Ising model on the breathing pyrochlore lattice, with J₁, J₂, J₄, J₄′, J₅ and J₆

The infinite breathing pyrochlore lattice has sites (0,0,0), (2,2,0), (2,0,2), (0,2,2), repeated with periods (5,5,0), (5,0,5) and (0,5,5), with metric R² = x² + y² + z². Each site has a spin σ = ±1, and H = Σ J σᵢσⱼ, counting each pair once, with couplings labelled by symmetry class.

class | R² | example | pairs per site
1 | 8 | (0,0,0) to (2,2,0) | 3/2
2 | 18 | (−3,−3,0) to (0,0,0) | 3/2
4 | 50 | (0,0,0) to (−5,5,0) | 3
4′ | 50 | (0,0,0) to (5,5,0) | 3
5 | 58 | (7,−3,0) to (0,0,0) | 3
6 | 68 | (0,0,0) to (−8,2,0) | 3

Bound the ground-state energy per site, E₀, for (J₁, J₂, J₄, J₄′, J₅, J₆) = (20, −6, −2, 1, 2, −3), (5, −1, −1, 1, −1, −1) and (4, 1, −1, 1, −1, 1).

With spatial averages C = ⟨σᵢσⱼ⟩, the energy per site is E = (3/2)J₁C₁ + (3/2)J₂C₂ + 3J₄C₄ + 3J₄′C₄′ + 3J₅C₅ + 3J₆C₆. An inequality that holds in every state of a small cluster can be averaged over all the cluster's symmetry images. That makes it a linear constraint on these moments in any configuration, periodic or not. Below, a, b, c, … are the values on a cluster's sites, in order, and brackets give the classes of their pairs. Each step adds a constraint that the last optimum violates, and minimizes E again. The steps were picked from a wider search, with the final certificate known.

For (20, −6, −2, 1, 2, −3), E = 30C₁ − 9C₂ − 6C₄ + 3C₄′ + 6C₅ − 9C₆. Term by term, E ≥ −63 at the moments (C₁, C₂, C₄, C₄′, C₅, C₆) = (−1, 1, 1, −1, −1, 1).
On the equilateral triangle a (0,0,0), b (2,2,0), c (2,0,2) [all pairs in class 1], ⟨(a+b+c)²⟩ = 3 + 6C₁ ≥ 1, as the sum is odd, so L₁ = 1 + 3C₁ ≥ 0. It was −2 at the last optimum; now linear programming gives E ≥ −43 at (−1/3, 1, 1, −1, −1, 1).
On the triangle a (0,0,0), b (−8,2,0), c (0,2,2) [ac in class 1; ab, bc in 6], (a−b+c)² ≥ 1 gives L₂ = 1 + C₁ − 2C₆ ≥ 0. It was −4/3; now E ≥ −37 at (−1/3, 1, 1, −1, −1, 1/3).
On (−3,−3,0), (0,0,0), (−8,2,0) [ab in 2; ac in 4; bc in 6], (b+c−a)² ≥ 1 gives L₃ = 1 − C₂ − C₄ + C₆ ≥ 0. It was −2/3; now E ≥ −33 at (−1/3, 1, 1/3, −1, −1, 1/3).
On (7,−3,0), (0,0,0), (5,5,0) [bc in 4′; ab in 5; ac in 6], (a+b+c)² ≥ 1 gives L₄ = 1 + C₄′ + C₅ + C₆ ≥ 0. It was −2/3; now E ≥ −31 at (−1/3, 1, 1/3, −1/3, −1, 1/3).
On the parallelogram a (2,5,−3), b (−3,0,−3), c (0,0,0), d (5,5,0) [bc, da in 2; ab in 4; cd in 4′], one of a = b, b = c, c ≠ d, d = a must fail. Their failure rates obey (1 − C₄)/2 + 2(1 − C₂)/2 + (1 + C₄′)/2 ≥ 1, or L₅ = 2 − 2C₂ − C₄ + C₄′ ≥ 0. It was −2/3; now E ≥ −29 at (−1/3, 1, 1/3, 1/3, −1, 1/3).
On a (−3,−3,0), b (0,0,0), c (−8,2,0), d (−8,0,2), e (0,2,2) [be, cd in 1; ab in 2; ad, ae in a further class 3, with R² = 38; ac in 4; bc, bd, ce, de in 6], ⟨(a−b+c+d−e)²⟩ = 5 + 4C₁ − 2C₂ + 2C₄ − 8C₆ ≥ 1, so L₆ = 2 + 2C₁ − C₂ + C₄ − 4C₆ ≥ 0. It was −2/3, but (−1/3, 2/3, 2/3, 0, −1, 1/3) still reaches −29.
On the parallelogram a (0,0,0), b (−5,5,0), c (2,5,−3), d (7,0,−3) [ab in 4; cd in 4′; bc, da in 5], one of a = b, b ≠ c, c ≠ d, d ≠ a must fail. Their failure rates obey (1 − C₄)/2 + 2(1 + C₅)/2 + (1 + C₄′)/2 ≥ 1, or L₇ = 2 − C₄ + C₄′ + 2C₅ ≥ 0. It was −2/3; now E ≥ −27 at (−1/3, 2/3, 2/3, 0, −2/3, 1/3).
On (−3,0,−3), (0,0,0), (−5,5,0) [ab in 2; ac in 3; bc in 4], (a−b+c)² ≥ 1 gives 1 − C₂ − C₄ + C₃ ≥ 0. On a (−3,−3,0), b (0,0,0), c (2,2,0), d (2,0,2), e (0,2,2) [bc, bd, be, cd, ce, de in 1; ab in 2; ad, ae in 3; ac in 4′], ⟨(b+c+d+e−a)²⟩ = 5 + 12C₁ − 2C₂ − 2C₄′ − 4C₃ ≥ 1, so 2 + 6C₁ − C₂ − C₄′ − 2C₃ ≥ 0. Adding these two with weights 2 and 1 cancels C₃ and leaves L₈ = 4 + 6C₁ − 3C₂ − 2C₄ − C₄′ ≥ 0. It was −4/3; now E ≥ −25 at (−1/3, 1/2, 1/2, −1/2, −1/2, 1/3).
The certificate is E + 25 = (11/2)L₁ + (3/2)L₂ + (3/2)L₅ + (3/2)L₆ + 3L₇ + (3/2)L₈, in which no term is negative. From above, a search of periodic cells suggests σ = −1 only at (−3,0,−3), (−3,−3,0), (0,0,0), (−8,2,0), (−5,5,0), (−8,0,2), (0,2,2), (−3,5,2), (5,7,2), (0,−5,5), (−5,0,5), (−3,2,5), (2,7,5), (0,−3,7), (5,2,7), (2,5,7), with periods (10,10,0), (10,0,10), (0,10,10) (32-site cell). Per cell 32 of 48, 12 of 48, 24 of 96, 72 of 96, 72 of 96 and 32 of 96 pairs are antiparallel, which matches the optimum, so E₀ = −25.
Relative to the ordering energy (a uniformly random configuration’s energy minus this one’s), 25, the gap went 152%, 72%, 48%, 32%, 24%, 16%, 16%, 8.0%, 0, and dropping one constraint reopens it to 20% (L₁), 2.4% (L₂), 4.8% (L₅), 8.0% (L₆), 8.0% (L₇) or 8.0% (L₈). For general couplings the multipliers are (4J₁ + 3J₂ + 6J₄ + 18J₄′ − 6J₅ + 4J₆)/8 on L₁, (9J₂ − 30J₄ + 6J₄′ − 18J₅ − 12J₆)/8 on L₂, (30J₄′ − 3J₂ − 6J₄ − 18J₅)/16 on L₅, (30J₄ + 18J₅ − 9J₂ − 6J₄′)/16 on L₆, 3J₅/2 on L₇ and (6J₅ − 3J₂ − 6J₄ − 18J₄′)/16 on L₈. Varying J₄′ alone, the proof holds for 1/5 ≤ J₄′ ≤ 7/3.

For (5, −1, −1, 1, −1, −1), E = (15/2)C₁ − (3/2)C₂ − 3C₄ + 3C₄′ − 3C₅ − 3C₆. With L₁ to L₈, E ≥ −25/2 at (−1/3, 0, 1, −1, 1, 1/3).
On the sites of L₄, (b+c−a)² ≥ 1 gives L₉ = 1 + C₄′ − C₅ − C₆ ≥ 0. It was −4/3; now E ≥ −44/5 at (−1/3, 1/5, 1, −3/5, 1/5, 1/5).
On a (−3,0,−3), b (−3,−3,0), c (0,0,0), d (2,2,0), e (−5,5,0) [cd in 1; ab, ac, bc in 2; ad, ae in 3; ce in 4; bd in 4′; de in 5; be in 6], ⟨(b+c+d−a−e)²⟩ = 5 + 2C₁ − 2C₂ − 2C₄ + 2C₄′ − 2C₅ − 2C₆ ≥ 1, so L₁₀ = 2 + C₁ − C₂ − C₄ + C₄′ − C₅ − C₆ ≥ 0. It was −8/15; now E ≥ −8 at (−1/3, −1/3, 1, −1, 1/3, −1/3).
On a (5,−5,0), b (7,−3,0), c (0,0,0), d (2,2,0), e (5,−3,2), f (2,0,2), g (0,2,2), add these lines, whose means follow the arrows:
  2cd + ab + ae + be + cf + cg + df + dg + fg → 10C₁
  ef → C₂
  −(ac + bd) → −2C₄
  eg → C₄′
  −(ad + bc) → −2C₅
Over 2⁷ states the least sum is −4, so L₁₁ = 4 + 10C₁ + C₂ − 2C₄ + C₄′ − 2C₅ ≥ 0. It was −10/3; now E ≥ −7 at (−1/3, 1/3, 1/3, −1, −1/3, 1/3).
On the tetrahedron a (5,5,0), b (−3,5,2), c (2,0,2), d (0,0,0) [cd in 1; bc, da in 4′; ab in 6], one of a = b, b ≠ c, c ≠ d, d ≠ a must fail. Their failure rates obey (1 − C₆)/2 + 2(1 + C₄′)/2 + (1 + C₁)/2 ≥ 1, or L₁₂ = 2 + C₁ + 2C₄′ − C₆ ≥ 0. It was −2/3; now E ≥ −48/7 at (−1/7, −1/7, 1, −5/7, −1/7, 3/7).
On a (−3,−3,0), b (0,0,0), c (2,2,0), d (−5,5,0), e (−5,−3,2), f (2,0,2), g (0,2,2), k (−3,5,2), add:
  2(ae + bc + bf + bg + cf + cg + dk + fg) → 16C₁
  ab + gk → 2C₂
  −(bd + eg) → −2C₄
  ac + fk → 2C₄′
  −(cd + ef) → −2C₅
  −2(ad + ak + de + ek) → −8C₆
Over 2⁸ states the least sum is −8, so L₁₃ = 4 + 8C₁ + C₂ − C₄ + C₄′ − C₅ − 4C₆ ≥ 0. It was −4/7; now E ≥ −27/4 at (−1/3, 1/2, 5/18, −13/18, −1/18, 2/9).
The certificate is E + 27/4 = (33/16)L₁₀ + (3/8)L₁₁ + (3/16)L₁₂ + (3/16)L₁₃. Take σ = −1 only at (0,0,0), (2,2,0), (−5,5,0), (−3,7,0), (−8,0,2), (0,2,2), (7,5,2), (5,7,2), (0,−5,5), (−5,0,5), (7,2,5), (2,7,5), (0,−3,7), (−3,0,7), (5,2,7), (2,5,7), with periods (10,10,0), (10,0,10), (0,10,10) (32-site cell). Per cell 30 of 48, 18 of 48, 12 of 96, 84 of 96, 60 of 96 and 36 of 96 pairs are antiparallel, and the moments are (−1/4, 1/4, 3/4, −3/4, −1/4, 1/4), so E₀ = −27/4.
Relative to the ordering energy, 27/4, the gap went 85%, 30%, 19%, 3.7%, 1.6%, 0, and dropping one constraint reopens it to 14% (L₁₀), 19% (L₁₁), 1.3% (L₁₂) or 1.6% (L₁₃). The simpler choice of σ = −1 only where y ≡ 0, 7 mod 10 (8-site cell) has moments (−1/3, 1, −1/3, −1/3, 1, −1/3), so the certificate's nonzero terms are L₁₂ = 4/3 and L₁₃ = 8/3, and it lies (3/16)·(4/3) + (3/16)·(8/3) = 3/4 above the lower bound.

For (4, 1, −1, 1, −1, 1), E = 6C₁ + (3/2)C₂ − 3C₄ + 3C₄′ − 3C₅ + 3C₆. With L₁ to L₁₃, E ≥ −123/10 at (1/5, −1, 1, −1, 1, −1).
On (7,−3,0), (0,0,0), (2,2,0) [bc in 1; ac in 4; ab in 5], (b+c−a)² ≥ 1 gives L₁₄ = 1 + C₁ − C₄ − C₅ ≥ 0. It was −4/5; now E ≥ −21/2 at (0, −1, 0, −1, 1, −1).
On (−3,−3,0), (0,0,0), (2,2,0) [bc in 1; ab in 2; ac in 4′], (a+b+c)² ≥ 1 gives L₁₅ = 1 + C₁ + C₂ + C₄′ ≥ 0. It was −1; now E ≥ −129/14 at (−1/7, 1/7, −1/7, −1, 1, −1).
On the sites of L₂, (a+b+c)² ≥ 1 gives L₁₆ = 1 + C₁ + 2C₆ ≥ 0. It was −8/7; now E ≥ −15/2 at (−1/7, 1/7, 3/7, −1, 3/7, −3/7).
On (5,−5,0), (0,0,0), (5,0,5) [ab in 4; ac, bc in 4′], (a+b+c)² ≥ 1 gives L₁₇ = 1 + C₄ + 2C₄′ ≥ 0. It was −4/7, but (1, −1, 1, −1, 1, −1) still reaches −15/2.
On (0,−3,−3), (7,−3,0), (0,0,0) [ac in 2; ab, bc in 5], (a−b+c)² ≥ 1 gives L₁₈ = 1 + C₂ − 2C₅ ≥ 0. It was −2; now E ≥ −189/26 at (1/13, −3/13, 9/13, −11/13, 5/13, −7/13).
On the parallelogram a (−3,5,2), b (−8,0,2), c (0,0,0), d (5,5,0) [ab in 4; cd in 4′; bc, da in 6], one of a = b, b ≠ c, c ≠ d, d ≠ a must fail. Their failure rates obey (1 − C₄)/2 + 2(1 + C₆)/2 + (1 + C₄′)/2 ≥ 1, or L₁₉ = 2 − C₄ + C₄′ + 2C₆ ≥ 0. It was −8/13; now E ≥ −99/14 at (−1/7, −1/7, 3/7, −5/7, 3/7, −3/7).
On a (−3,−3,0), b (0,0,0), c (−8,2,0), d (2,2,0), e (−5,5,0), f (−5,−3,2), g (−8,0,2), k (2,0,2), l (0,2,2), m (−3,5,2), add:
  4dk + 2(bd + bk + bl + cg + dl + kl) + af + em → 18C₁
  −(ce + fg) → −2C₂
  −(be + fl) − 2(ac + gm) → −6C₄
  4(ad + km) → 8C₄′
  6am + 2(bc + bg + cl + gl) + ae + fm → 16C₆
  4(ak + dm) − (bf + cf + eg + el) − 2(ag + cm) → 0, in class 3
Over 2¹⁰ states the least sum is −14, so L₂₀ = 7 + 9C₁ − C₂ − 3C₄ + 4C₄′ + 8C₆ ≥ 0. It was −12/7; now E ≥ −693/106 at (1/53, −11/53, 33/53, −43/53, 21/53, −15/53).
On a (0,−3,−3), b (5,−5,0), c (7,−3,0), d (0,0,0), e (2,2,0) [bc, de in 1; ad in 2; ab, ae in 3; bd, ce in 4; ac, be, cd in 5], ⟨(a−b−c+d+e)²⟩ = 5 + 4C₁ + 2C₂ − 4C₄ − 6C₅ ≥ 1, so L₂₁ = 2 + 2C₁ + C₂ − 2C₄ − 3C₅ ≥ 0. It was −32/53; now E ≥ −6 at (0, 0, 1, −1, 0, 0).
The certificate is E + 6 = (17/20)L₁₅ + (13/40)L₁₇ + (1/10)L₁₉ + (7/20)L₂₀ + L₂₁ + (7/40)(1 − C₄). Take σ = −1 only at (0,0,0), (2,2,0), (−5,5,0), (−3,7,0), (2,0,2), (0,2,2), (7,5,2), (5,7,2), (0,−5,5), (−5,0,5), (7,2,5), (2,7,5), (0,−3,7), (−3,0,7), (5,2,7), (2,5,7), with periods (10,10,0), (10,0,10), (0,10,10) (32-site cell). Per cell 24 of 48, 24 of 48, 0 of 96, 96 of 96, 48 of 96 and 48 of 96 pairs are antiparallel, which matches the optimum, so E₀ = −6.
Relative to the ordering energy, 6, the gap went 105%, 75%, 54%, 25%, 25%, 21%, 18%, 9.0%, 0, and dropping one constraint reopens it to 8.8% (L₁₅), 0.88% (L₁₇), 11% (L₂₀) or 9.0% (L₂₁). Dropping just L₁₉ costs nothing. As C₆ = −(1/4)L₁₇ + (1/2)L₁₉ − (3/4)(1 − C₄), any configuration within ε of E₀ has −(30/7)ε ≤ C₆ ≤ 5ε.

The searches whose results were kept took 0.4 s, with candidate clusters and inequalities already listed.